Four electrons in a tilted box, in one dimension

Four electrons (ħ = m = 1) move in the continuum between hard walls at x = ±6, in the potential v(x) = 0.1x. They have the softened Coulomb repulsion w(r) = 1/√(r² + 0.0625). E is the lowest singlet, and E′ the lowest triplet.

Bounds, including those on w, one-electron levels and Onsager's cost, are rounded outwards (lower ones down, upper ones up). Gaps come from the printed numbers.

The lowest one-electron levels are:
orbital | free wavenumber | energy to first order in v | certified at least
1 | (1/12)π | 0.034 + 0 | −0.201
2 | (1/6)π | 0.137 + 0 | 0.099
3 | (1/4)π | 0.308 + 0 | 0.346
4 | (1/3)π | 0.548 + 0 | 0.592
5 | (5/12)π | 0.857 + 0 | 0.889
Dropping w gives E ≥ −2 × 0.201 + 2 × 0.099 = −0.204, and w ≥ w(12) ≥ 0.083 for each of six pairs raises that to 0.294.

Onsager: w is positive definite, so the four electrons with countercharges 0.5, 0.6, 0.5 and 0.4 at −4.5, −2.5, 0.5 and 3.75 have energy ≥ 0, self-terms included. In place of their repulsion, v gains 0.5w(|x + 4.5|) + 0.6w(|x + 2.5|) + 0.5w(|x − 0.5|) + 0.4w(|x − 3.75|), at a cost of ½(4 + 0.5² + 0.6² + 0.5² + 0.4²)w(0) + 0.3w(2) + 0.3w(3) + 0.2w(3.25) + 0.25w(5) + 0.24w(6.25) + 0.2w(8.25) ≤ 10.463. The new levels give E ≥ 2 × 1.270 + 2 × 1.380 − 10.463 = −5.163, worse than dropping w.

A preliminary trial state gives E ≤ 2.65. Bazley's inequality w ≥ P[P(w + c)⁻¹P]⁻¹P − c holds for any projection P and shift c > 0. If P keeps the orbital products with energy under the cutoff 2.65 + 6c, all others stay at or above 2.65, and a finite matrix gives the bound. Projected singly, the pairs in the orbitals (1,1,2,2), even or odd under exchange, would trade means for harmonic means:
pair | number | ⟨w⟩ | 1/⟨1/(w + 0.15)⟩ − 0.15
(1,1) even | 1 | 1.285 | 0.787
(1,2) odd | 3 | 0.707 − 0.316 ≈ 0.391 | 0.329
(1,2) even | 1 | 0.707 + 0.316 ≈ 1.023 | 0.538
(2,2) even | 1 | 0.955 | 0.488
First order is about −0.204 + 1.285 + 3 × 0.391 + 1.023 + 0.955 ≈ 4.232. The cutoff 3.55 keeps 198 singlets and gives 2.560. The best trial state's main configurations in the first eight orbitals have these uncertified weights.
orbitals | energy | in that matrix's lowest state | in the best trial state
(1,1,2,3) | −2 × 0.201 + 0.099 + 0.346 = 0.043 | 0.2643 | 0.2314
(1,1,2,4) | −2 × 0.201 + 0.099 + 0.592 = 0.289 | 0.2306 | 0.2078
(1,1,2,5) | −2 × 0.201 + 0.099 + 0.889 = 0.586 | 0.0732 | 0.0704
(1,1,3,3) | −2 × 0.201 + 2 × 0.346 = 0.290 | 0.0566 | 0.0595
(2,2,3,3) | 2 × 0.099 + 2 × 0.346 = 0.890 | 0.0425 | 0.0508
(1,1,2,2) | −2 × 0.201 + 2 × 0.099 = −0.204 | 0.0622 | 0.0499
(2,3,3,4) | 0.099 + 2 × 0.346 + 0.592 = 1.383 | 0.0298 | 0.0375
all others | – | 0.2408 | 0.2927

Rayleigh–Ritz gives upper bounds, and gaps are relative to w's effect, 2.81.
c | cutoff | states | lower | upper | gap | time
0.15 | 3.55 | 198 | 2.560 | 2.611 | 1.8% | 70 ms
0.5 | 5.65 | 527 | 2.579 | 2.603 | 0.85% | 0.17 s
1 | 8.65 | 1304 | 2.589 | 2.601 | 0.43% | 0.98 s
So 2.589 ≤ E ≤ 2.601. The trial state has ⟨Σw⟩ ≈ 1.99 and largest natural occupations 1.643, 1.468, 0.517, 0.295.

The same method encloses the other states.
state | bound without w | main orbitals and weight | lower | upper | minus E
lowest triplet | 0.043 | (1,1,2,4), 30% | 2.608 | 2.625 | [0.007, 0.036]
lowest quintet | 0.836 | (1,2,3,4), 73% | 2.7374 | 2.7387 | [0.1364, 0.1497]
The ratio of the quintet's excitation energy to the triplet's lies in [3.7, 21.4].

Other repulsions give:
w | E | E′ − E (≥ 0 by Lieb–Mattis)
0.1/√(r² + 0.0625) | [0.2127, 0.2166] | [0.1700, 0.1790]
0.25/√(r² + 0.0625) | [0.738, 0.759] | [0.086, 0.124]
0.5/√(r² + 0.0625) | [1.457, 1.485] | [0.026, 0.080]
1.5/√(r² + 0.0625) | [3.521, 3.535] | [0, 0.026]